Counting the vibrational levels of ⁷⁹Br⁻–⁴⁰Ar

Let ρ = r/(4 Å) > 0 be the scaled separation in ⁷⁹Br⁻–⁴⁰Ar, and u = 1/ρ. Without rotation, in cm⁻¹,

H = −B d²/dρ² + V, B = 0.03971, V = −400u⁴ + 258u⁶ − 2188u⁸ + 3209u¹⁰ − 1547u¹² + 275u¹⁴.

B belongs to the reduced mass 26.53 daltons. V was fitted to counterpoise-corrected CCSD(T) energies in a diffuse triple-zeta basis from 3.4 to 8.6 Å (rms error 0.04% of the depth), so its coefficients are not the true long-range constants. The rounded numbers define H, whose continuum starts at 0.

Bound the number N of negative eigenvalues, and the scattering length of this model. All claims are about this model, not about experiment.

Bounds on the scattering length, and figures marked "at least" or "at most", are rounded outwards (lower ones down, upper ones up).

The substitution ψ(ρ) = ρφ(u) turns ⟨H⟩/B into ∫(φ′² + qφ²)du, where bound states have φ(0) = 0, and

q = V/(Bu⁴) ≈ −10070 + 6497u² − 55100u⁴ + 80810u⁶ − 38960u⁸ + 6925u¹⁰.

The long tail is now a finite well, since q ≥ 0 beyond u ≈ 1.17855. Bargmann's bound is the integral of u|q| over that well, about 6995.63 − 3133.67 + 24608.54 − 37598.12 + 20140.64 − 4144.11 = 6868.91, so N ≤ 6868.

The curve Au⁶ − Cu⁴ is solvable at zero energy, by u·exp(−√(A/B)u²/2) times Laguerre polynomials, and gains a level each time C/√(AB) passes 3, 7, 11, …. It lies under V for A = 500 and C = 903.4, as 503.4 − 242u² − 2188u⁴ + 3209u⁶ − 1547u⁸ + 275u¹⁰ ≥ 0. Then C/√(AB) = 202.74, so N ≤ 50.

By Sturm's oscillation theorem, N is the number of nodes of the solution of φ″ = qφ that decays into the repulsive wall; it need not vanish at u = 0. Enclose q between staircases and integrate from a point beyond which q ≥ 0. The higher staircase, started with φ = 0, raises H and can only lose nodes. The lower one, started with φ′ = 0, can only gain them. On 5 steps of 0.24, with the phase 0.24√(−q) of each step in units of π:

u | q at most | phase | nodes so far | q at least | phase | nodes so far
1.2 to 0.96 | 1700 | – | 0 | −11200 | 8.08 | 8
0.96 to 0.72 | −11100 | 8.05 | 8 | −13100 | 8.74 | 17
0.72 to 0.48 | −10600 | 7.87 | 16 | −12900 | 8.68 | 25
0.48 to 0.24 | −9800 | 7.56 | 23 | −10700 | 7.90 | 33
0.24 to 0 | −9800 | 7.56 | 31 | −10100 | 7.68 | 41

These staircases give 31 ≤ N ≤ 41. Once the two counts agree, no level crosses zero between the staircases, and the scattering length −4φ′(0)/φ(0) Å lies between theirs. Starting from u = 1.3:

steps | N | scattering length (Å) | time
16 | 36 to 39 | no bound | 50 ms
64 | 37 to 38 | no bound | 200 ms
256 | 37 | [−999, −160] | 10 ms
1024 | 37 | [−478, −335] | 60 ms
4096 | 37 | [−418, −383] | 200 ms
16384 | 37 | [−404.7, −396.2] | 0.96 s
65536 | 37 | [−401.5, −399.3] | 3.9 s

So ⁷⁹Br⁻–⁴⁰Ar has exactly 37 vibrational levels in this model. Bargmann's integral is 186 times that, and the solvable curve has 13 too many. The semiclassical count, the integer part of ∫√(−q)du/π + 1/4 = 37.750, is right. Gribakin and Flambaum's estimate of the length is −401.458 tan 37.2496782π = −400.65 Å, which is not excluded. Some other isotopes, with 65536 steps:

pair | B | semiclassical | N | scattering length (Å)
⁷⁹Br⁻–³⁶Ar | 0.04264 | 36.44 | 36 | [75.5, 76.6]
⁸¹Br⁻–³⁶Ar | 0.04231 | 36.58 | 36 | [−99.3, −98.1]
⁷⁹Br⁻–³⁸Ar | 0.04111 | 37.11 | 37 | [1141.4, 1151.0]
⁸¹Br⁻–³⁸Ar | 0.04077 | 37.26 | 37 | [373.7, 375.7]

Gaps and ratios use the printed bounds unless stated. Intermediate decimals and uncertified values are each rounded from full precision.